Ising model on the kagome bilayer, with J₁, J₁′, J₂, J₃, J₄ and J₄′

The infinite kagome bilayer consists of the integer points (x, y, z) with z = 0 or 1, and x and y not both even, with metric R² = x² + xy + y² + z². Each site has a spin σ = ±1, and H = Σ J σᵢσⱼ, counting each pair once, with couplings labelled by symmetry class.

class | R² | example | pairs per site
1 | 1 | (1,0,0) to (0,1,0), Δz = 0 | 2
1′ | 1 | (1,0,0) to (1,0,1), Δz = ±1 | 1/2
2 | 2 | (0,1,0) to (1,0,1) | 2
3 | 3 | (−1,0,0) to (0,1,0) | 2
4 | 4 | (−1,0,0) to (0,1,1), Δz = ±1 | 2
4′ | 4 | (0,1,0) to (2,1,0), a site at its midpoint | 2

Bound the ground-state energy per site, E₀, for (J₁, J₁′, J₂, J₃, J₄, J₄′) = (5, −2, 1, −1, 2, 1), (6, 4, 2, −3, −1, 2), (8, 3, 4, 3, −1, 1) and (6, 1, 2, 1, −1, 1).

With spatial averages C = ⟨σᵢσⱼ⟩, the energy per site is E = 2J₁C₁ + (1/2)J₁′C₁′ + 2J₂C₂ + 2J₃C₃ + 2J₄C₄ + 2J₄′C₄′. An inequality that holds in every state of a small cluster can be averaged over all the cluster's symmetry images. That makes it a linear constraint on these moments in any configuration, periodic or not. Below, a, b, c, … are the values on a cluster's sites, in order, and brackets give the classes of their pairs. Each step adds a constraint that the last optimum violates, and minimizes E again. The steps were picked from a wider search, with the final certificate known.

For (5, −2, 1, −1, 2, 1), E = 10C₁ − C₁′ + 2C₂ − 2C₃ + 4C₄ + 2C₄′. Term by term, E ≥ −21 at the moments (C₁, C₁′, C₂, C₃, C₄, C₄′) = (−1, 1, −1, 1, −1, −1).
On the triangle a (−1,1,0), b (0,1,0), c (1,0,1) [ab in class 1; bc in 2; ac in 4], ⟨(a+b+c)²⟩ = 3 + 2C₁ + 2C₂ + 2C₄ ≥ 1, as the sum is odd, so L₁ = 1 + C₁ + C₂ + C₄ ≥ 0. It was −2 at the last optimum; now linear programming gives E ≥ −17 at (−1, 1, 1, 1, −1, −1).
On the straight row a (0,1,0), b (1,1,0), c (2,1,0) [ab, bc in 1; ac in 4′], (a+b+c)² ≥ 1 gives L₂ = 1 + 2C₁ + C₄′ ≥ 0. It was −2; now E ≥ −13 at (−1, 1, 1, 1, −1, 1).
On (1,0,0), (0,1,0), (2,1,0) [ab in 1; ac in 3; bc in 4′], (a+b−c)² ≥ 1 gives L₃ = 1 + C₁ − C₃ − C₄′ ≥ 0. It was −2; now E ≥ −31/3 at (−1/3, 1, 1/3, 1, −1, −1/3).
On (0,−1,0), (1,0,0), (1,0,1) [bc in 1′; ab in 3; ac in 4], (a−b+c)² ≥ 1 gives L₄ = 1 − C₁′ − C₃ + C₄ ≥ 0. It was −2; now E ≥ −9 at (−1, 1, 1, −1, −1, 1).
On (−1,0,0), (0,1,0), (1,−1,1) [ab in 3; ac, bc in 4], (a+b+c)² ≥ 1 gives L₅ = 1 + C₃ + 2C₄ ≥ 0. It was −2; now E ≥ −25/3 at (−1/3, −1, 1/3, 1, −1, −1/3).
The certificate is E + 25/3 = 2L₁ + (10/3)L₂ + (4/3)L₃ + L₄ + (1/3)L₅ + (1/3)(1 + C₄), in which no term is negative. From above, a search of periodic cells suggests σ = −1 only where 2x − 2y + z ≡ 0, 2, 5 mod 6 (18-site cell). Per cell 24 of 36, 9 of 9, 12 of 36, 0 of 36, 36 of 36 and 24 of 36 pairs are antiparallel, which matches the optimum, so E₀ = −25/3.
Relative to the ordering energy (a uniformly random configuration’s energy minus this one’s), 25/3, the gap went 152%, 104%, 56%, 24%, 8.0%, 0, and dropping one constraint reopens it to 32% (L₁), 80% (L₂), 32% (L₃), 24% (L₄) or 8.0% (L₅). For general couplings the multipliers are 2J₂ on L₁, (2J₁ − 2J₂ + 2J₄′)/3 on L₂, (2J₁ − 2J₂ − 4J₄′)/3 on L₃, −J₁′/2 on L₄, (4J₁ − 3J₁′ − 4J₂ + 12J₃ − 8J₄′)/6 on L₅ and (9J₁′ + 12J₄ + 16J₄′ − 8J₁ − 4J₂ − 24J₃)/6 on (1 + C₄). Varying J₁′ alone, the proof holds for −20/9 ≤ J₁′ ≤ −4/3.

For (6, 4, 2, −3, −1, 2), E = 12C₁ + 2C₁′ + 4C₂ − 6C₃ − 2C₄ + 4C₄′. With L₁ to L₅, E ≥ −58/3 at (−1/3, −1, −1, 1, 1, −1/3).
On the sites of L₄, (b+c−a)² ≥ 1 gives L₆ = 1 + C₁′ − C₃ − C₄ ≥ 0. It was −2; now E ≥ −46/3 at (−1/3, 1/3, −1, 1, 1/3, −1/3).
On (1,0,0), (0,1,0), (1,1,1) [ab in 1; ac, bc in 2], (a+b+c)² ≥ 1 gives L₇ = 1 + C₁ + 2C₂ ≥ 0. It was −4/3; now E ≥ −38/3 at (−1/3, −1/3, −1/3, 1, −1/3, −1/3).
The certificate is E + 38/3 = (14/3)L₂ + (2/3)L₃ + 2L₆ + 2L₇ + (10/3)(1 − C₃). Take σ = +1 only where x − y ≡ 0 mod 3 (18-site cell). Per cell 24 of 36, 0 of 9, 24 of 36, 0 of 36, 0 of 36 and 24 of 36 pairs are antiparallel, and the moments are (−1/3, 1, −1/3, 1, 1, −1/3), so E₀ = −38/3.
Relative to the ordering energy, 38/3, the gap went 53%, 21%, 0, and dropping one constraint reopens it to 74% (L₂), 11% (L₃), 32% (L₆) or 21% (L₇). The simpler choice of σ = −1 only where 2x + y + 2z ≡ 0, 3 mod 4 (12-site cell) has moments (−1/3, −1, 1/3, 1/3, −1/3, −1/3), so the certificate's nonzero terms are L₃ = 2/3, L₇ = 4/3 and 1 − C₃ = 2/3, and it lies (2/3)·(2/3) + 2·(4/3) + (10/3)·(2/3) = 16/3 above the lower bound.

For (8, 3, 4, 3, −1, 1), E = 16C₁ + (3/2)C₁′ + 8C₂ + 6C₃ − 2C₄ + 2C₄′. With L₁ to L₇, E ≥ −47/2 at (−1, −1, 0, −1, 1, 1).
On (1,0,0), (0,1,0), (1,1,0) [all pairs in class 1], (a+b+c)² ≥ 1 gives L₈ = 1 + 3C₁ ≥ 0. It was −2; now E ≥ −109/6 at (−1/3, −1, −1/3, −1, 1, −1/3).
On (1,0,0), (−1,1,0), (0,1,1) [ac, bc in 2; ab in 3], (a+b+c)² ≥ 1 gives L₉ = 1 + 2C₂ + C₃ ≥ 0. It was −2/3; now E ≥ −31/2 at (−1/3, −1, 0, −1, 1, −1/3).
On (1,−1,0), (−1,0,0), (0,1,0) [all pairs in class 3], (a+b+c)² ≥ 1 gives L₁₀ = 1 + 3C₃ ≥ 0. It was −2; now E ≥ −79/6 at (−1/3, −1/3, −1/3, −1/3, 1, −1/3).
On a (1,0,0), b (0,1,0), c (1,1,0), d (2,1,0), e (1,2,0) [ab, ac, bc, cd, ce, de in 1; ad, be in 3; ae, bd in 4′], ⟨(a+b+c+d+e)²⟩ = 5 + 12C₁ + 4C₃ + 4C₄′ ≥ 1, so L₁₁ = 1 + 3C₁ + C₃ + C₄′ ≥ 0. It was −2/3; now E ≥ −71/6 at (−1/3, −1/3, −1/3, −1/3, 1, 1/3).
On a (1,0,0), b (0,1,0), c (1,1,0), d (1,0,1), e (0,1,1) [ab, ac, bc, de in 1; ad, be in 1′; ae, bd, cd, ce in 2], ⟨(a+b+c+d+e)²⟩ = 5 + 8C₁ + 4C₁′ + 8C₂ ≥ 1, so L₁₂ = 1 + 2C₁ + C₁′ + 2C₂ ≥ 0. It was −2/3; now E ≥ −65/6 at (−1/3, 1/3, −1/3, −1/3, 1, 1/3).
On a (1,−1,0), b (−1,0,0), c (0,1,0), d (−1,0,1), e (0,1,1) [bd, ce in 1′; ab, ac, bc, de in 3; ad, ae, be, cd in 4], ⟨(a+b+c−d−e)²⟩ = 5 − 4C₁′ + 8C₃ − 8C₄ ≥ 1, so L₁₃ = 1 − C₁′ + 2C₃ − 2C₄ ≥ 0. It was −2; now E ≥ −53/6 at (−1/3, 1/3, −1/3, −1/3, 0, 1/3).
The certificate is E + 53/6 = (5/3)L₈ + (3/2)L₉ + (1/6)L₁₀ + 2L₁₁ + (5/2)L₁₂ + L₁₃. Take σ = −1 only where 3x + y + 4z ≡ 0, 1, 2, 4, 6 mod 8 (24-site cell). Per cell 32 of 48, 4 of 12, 32 of 48, 32 of 48, 24 of 48 and 16 of 48 pairs are antiparallel, which matches the optimum, so E₀ = −53/6.
Relative to the ordering energy, 53/6, the gap went 166%, 106%, 75%, 49%, 34%, 23%, 0, and dropping one constraint reopens it to 6.6% (L₈), 1.9% (L₁₀), 15% (L₁₁), 31% (L₁₂) or 23% (L₁₃). Dropping just L₉ costs nothing. As C₄ = (1/3)L₈ + (1/2)L₉ + (1/6)L₁₀ − (1/2)L₁₂ − (1/2)L₁₃, any configuration within ε of E₀ has −(1/2)ε ≤ C₄ ≤ ε.

For (6, 1, 2, 1, −1, 1), E = 12C₁ + (1/2)C₁′ + 4C₂ + 2C₃ − 2C₄ + 2C₄′. With L₁ to L₁₃, E ≥ −13/2 at (−1/3, 1/3, −1/3, 1/3, 2/3, −1/3).
The certificate is E + 13/2 = 2L₂ + (1/2)L₇ + (3/2)L₈ + (3/2)L₁₂ + L₁₃. Take σ = −1 only at (1,0,0), (0,1,0), (3,1,0), (1,2,0), (0,3,0), (1,5,0), (0,1,1), (2,1,1), (3,1,1), (1,2,1), (1,4,1), (1,5,1), with periods (2,2,0), (4,−4,0) (24-site cell). Per cell 32 of 48, 4 of 12, 32 of 48, 16 of 48, 8 of 48 and 32 of 48 pairs are antiparallel, which matches the optimum, so E₀ = −13/2.
Relative to the ordering energy, 13/2, dropping one constraint reopens the gap to 5.1% (L₂), 5.1% (L₇), 12% (L₈), 5.1% (L₁₂) or 10% (L₁₃). For general couplings the multipliers are 2J₄′ − 2J₃ − 2J₄ on L₂, (2J₂ + 2J₄ − J₁′)/2 on L₇, (4J₁ − J₁′ − 2J₂ − 4J₃ − 2J₄ − 8J₄′)/6 on L₈, 2J₃ + 2J₄ on L₁₁, (J₁′ − 2J₄)/2 on L₁₂ and −J₄ on L₁₃. Varying J₃ alone, the proof holds for 1 ≤ J₃ ≤ 2. Above 2 the structure is beaten by σ = −1 only where 3x + y + 4z ≡ 0, 1, 2, 4, 6 mod 8 (24-site cell), with moments (−1/3, 1/3, −1/3, −1/3, 0, 1/3).

The searches whose results were kept took 0.02 s, with candidate clusters and inequalities already listed.